A copper complex with 6 nuclei, in a field

An electron spin 1/2 has H = 200 Sᶻ + Σ A S·I (model values, MHz) with 2 × ¹H (I = 1/2, A = 20), 1 × ³⁵Cl (I = 3/2, A = 8), 2 × ¹⁴N (I = 1, A = −30) and 1 × ⁶³Cu (I = 3/2, A = −50). Bound the lowest energy E at M = Sᶻ + Σ Iᶻ = −9/2, −1/2 and 7/2.

Bounds are rounded outwards (lower ones down, upper ones up), and the pieces' minima and the coefficients in Hψ/ψ are rounded down. Gains and percentages come from the printed bounds.

A star of bonds has no sign problem, so by Perron–Frobenius each group's total spin K is maximal in the lowest state, K = (1, 3/2, 2, 3/2). Give each a piece A S·K + βSᶻ − μm, with m = Sᶻ + Kᶻ. These sum to H − μM if Σβ = 200 + 3μ, and then E ≥ μM + the sum of their minima. Their lower Breit–Rabi levels are −A/4 − μm − ½√(A²(K+½)² + 2Aβm + β²), or AK/2 ± β/2 − μm in the stretched states m = ±(K+½). With μ = 0, β = (137, 63, 0, 0) gives E ≥ −79.849 − 38.170 − 30.000 − 37.500 = −185.519 at every M.

Barta's bound is E ≥ min Hψ/ψ for any ψ > 0, with the off-diagonal elements made negative. View a group as 2K qubits with n up, and take ψ = Π zⁿ. To the diagonal energy, flip-flops add −Σ|A|z(2K − n)/2 with the electron up, and −Σ|A|n/(2z) with it down.

M = −9/2. The basis state Sᶻ = −1/2, Kᶻ = (1, −3/2, −2, −3/2) gives E ≤ −(200 + 20×1 − 8×3/2 + 30×2 + 50×3/2)/2 = −171.5. With μ = −9.92 the minima are:
  A = 20, β = 225.04, at m = 1/2: −5 + 4.96 − ½√(30² + 4500.8 + 225.04²) ≥ −118.408
  A = 8, β = 10.2, at m = −2 (stretched): 6 − 5.1 − 19.84 ≥ −18.940
  A = −30, β = −33.8, at m = −5/2 (stretched): −30 + 16.9 − 24.8 ≥ −37.900
  A = −50, β = −31.2, at m = −2 (stretched): −37.5 + 15.6 − 19.84 ≥ −41.740
So E ≥ −118.408 − 18.940 − 37.900 − 41.740 + 44.64 = −172.348. With z = (11, 0.58, 0.58, 0.7), Hψ/ψ is at least:
  electron up, Σn = 1: −162.76 + 120n₁ + 6.32n₂ − 6.3n₃ − 7.5n₄, least at (0, 0, 0, 1): −170.26
  electron down, Σn = 2: −151.5 − 10.91n₁ − 10.897n₂ − 10.863n₃ − 10.715n₄, least at (2, 0, 0, 0): −173.32
So E ≥ −173.32 by Barta. Diagonalizing 14 states certifies [−172.34711, −172.34710], with ⟨Kᶻ⟩ ≈ (0.98, −1.50, −1.99, −1.49).

M = −1/2. The basis state Sᶻ = −1/2, Kᶻ = (1, 3/2, −1, −3/2) gives E ≤ −(200 + 20×1 + 8×3/2 + 30×1 + 50×3/2)/2 = −168.5. With μ = 8.6 the minima are:
  A = 20, β = 61.8, at m = 1/2: −5 − 4.3 − ½√(30² + 1236 + 61.8²) ≥ −47.886
  A = 8, β = 27, at m = 1: −2 − 8.6 − ½√(16² + 432 + 27²) ≥ −29.422
  A = −30, β = 89, at m = −3/2: 7.5 + 12.9 − ½√(75² + 8010 + 89²) ≥ −53.010
  A = −50, β = 48, at m = −2 (stretched): −37.5 − 24 + 17.2 ≥ −44.300
So E ≥ −47.886 − 29.422 − 53.010 − 44.300 − 4.3 = −178.918. With z = (4.4, 5.1, 2.6, 1.6), Hψ/ψ is at least:
  electron up, Σn = 5: −273.7 + 54n₁ + 24.4n₂ + 24n₃ + 15n₄, least at (0, 0, 2, 3): −180.7
  electron down, Σn = 6: −151.5 − 12.273n₁ − 4.785n₂ + 9.23n₃ + 9.375n₄, least at (2, 3, 1, 0): −181.171
So E ≥ −181.171 by Barta. Diagonalizing 77 states certifies [−173.7138, −173.7137], with ⟨Kᶻ⟩ ≈ (0.98, 1.49, −1.16, −1.34).

M = 7/2. The basis state Sᶻ = −1/2, Kᶻ = (1, 3/2, 2, −1/2) gives E ≤ −(200 + 20×1 + 8×3/2 − 30×2 + 50×1/2)/2 = −98.5. With μ = 16 the minima are:
  A = 20, β = 23, at m = 1/2: −5 − 8 − ½√(30² + 460 + 23²) ≥ −34.732
  A = 8, β = 8, at m = 1: −2 − 16 − ½√(16² + 128 + 8²) ≥ −28.584
  A = −30, β = 116, at m = 3/2: 7.5 − 24 − ½√(75² − 10440 + 116²) ≥ −62.979
  A = −50, β = 101, at m = 0: 12.5 − ½√(100² + 101²) ≥ −58.566
So E ≥ −34.732 − 28.584 − 62.979 − 58.566 + 56 = −128.861. With z = (4.738, 13.34, 4.825, 3.295), Hψ/ψ is at least:
  electron up, Σn = 9: −639.965 + 57.38n₁ + 57.36n₂ + 57.375n₃ + 57.375n₄, least at (0, 3, 4, 2): −123.635
  electron down, Σn = 10: −151.5 − 12.111n₁ − 4.3n₂ + 11.891n₃ + 17.412n₄, least at (2, 3, 4, 1): −123.646
So E ≥ −123.646 by Barta. Diagonalizing 29 states certifies [−117.663, −117.662], with ⟨Kᶻ⟩ ≈ (0.97, 1.49, 1.46, −0.02).

Each bound's distance from the upper end of E's enclosure, relative to that end's gain below the basis state. The last two bounds optimize a log ψ that is quadratic in the n's:
M | gain | pieces | Barta | quadratic, lower | quadratic, upper
−9/2 | 0.8471 | 0.11% | 115% | −172.34711 (<0.01%) | −172.34710 (<0.01%)
−1/2 | 5.2137 | 99.8% | 143% | −174.76 (20%) | −173.7106 (0.059%)
7/2 | 19.162 | 58% | 31% | −118.39 (3.8%) | −117.649 (0.068%)